A Delsarte–Yudin test of the harmonic frame {0, 1, 3, 7, 12, 13} modulo 18 as a ground state of −ln r on ℂP⁵

N = 18 pure states of a system with 6 levels act as classical particles. Unit vectors x and y have the distance r = √(1 − |⟨x,y⟩|²). The energy E sums −ln r over all 153 pairs, and E₀ is its minimum. The candidate is the states with amplitudes ω^(ja)/√6, where ω = exp(2πi/18), a runs over 0, 1, 3, 7, 12, 13, and j = 0, …, 17.

Bounds are rounded outwards (lower ones down, upper ones up). Unlike other decimals, differences from a bound (also as percentages) use its printed value, and shares of the slack are rounded so that they add up.

Among the a, the differences 1, 2, …, 9 modulo 18 occur 2, 1, 1, 1, 2, 4, 2, 1, 2 times. So |Σ ω^(ja)|² = 1, 3, 13, 3, 1, 9, 1, 3, 4 for j = 1, …, 9, and dividing by 36 gives the squared overlaps.

With t = |⟨x,y⟩|², a pair has f(t) = −½ ln(1 − t). The zonal polynomials of ℂP⁵ are P₁ = (6t − 1)/5, P₂ = (28t² − 14t + 1)/15, P₃ = (120t³ − 108t² + 24t − 1)/35, … Decimals are calculated from unrounded values, and then rounded.
t | partners n | f | P₁ | P₂ | P₃
1/36 | 6 | 0.014085 | −1/6 | 41/972 | −23/1944
1/12 | 6 | 0.043506 | −1/10 | 1/540 | 23/2520
1/9 | 1 | 0.058892 | −1/15 | −17/1215 | 121/8505
1/4 | 2 | 0.14384 | 1/10 | −1/20 | 1/280
13/36 | 2 | 0.22401 | 7/30 | −131/4860 | −1489/68040
So E/N = ½ Σ n f = 0.57007. The candidate's structure factors S_k = 1 + Σ n P_k are S₁ = 0, S₂ = 148/135, S₃ = 1817/1890, so it's a 1-design. Any configuration's S_k are sums of squares, and for h = Σ c_k P_k,
2E/N = 18c₀ − h(1) + Σ n (f − h) + Σ_(k≥1) c_k S_k.
A bound needs h ≤ f and c₁, c₂, … ≥ 0.

With S₁ = 0 the 17 partners have the mean t = 2/17, so Jensen's inequality suggests a tangent there. At t = 2/17, f = 0.062582 and f′ = 0.56667, so the tangent is h = 0.090359 + 0.47222 P₁. The slack f − h = (t − 2/17)² f⁽²⁾(ξ)/2 is nonnegative, like every derivative of f. Hence E₀/N ≥ (18c₀ − h(1))/2 ≈ (18 × 0.090359 − 0.56258)/2, and
0.5319 ≤ E₀/N ≤ 0.5701.

These bounds differ by 0.0382, which is 14% of the 0.280 saved over random positions. Of the slack, 19.1% comes from t = 1/36, 2.9% from t = 1/12, under 0.1% from t = 1/9, 16.4% from t = 1/4 and 61.6% from t = 13/36. The candidate is not a ground state: numerical descent reaches a verified E/N ≤ 0.5321, which is below the candidate's E/N by 0.0380, or 99% of the gap. So 0.5319 ≤ E₀/N ≤ 0.5321.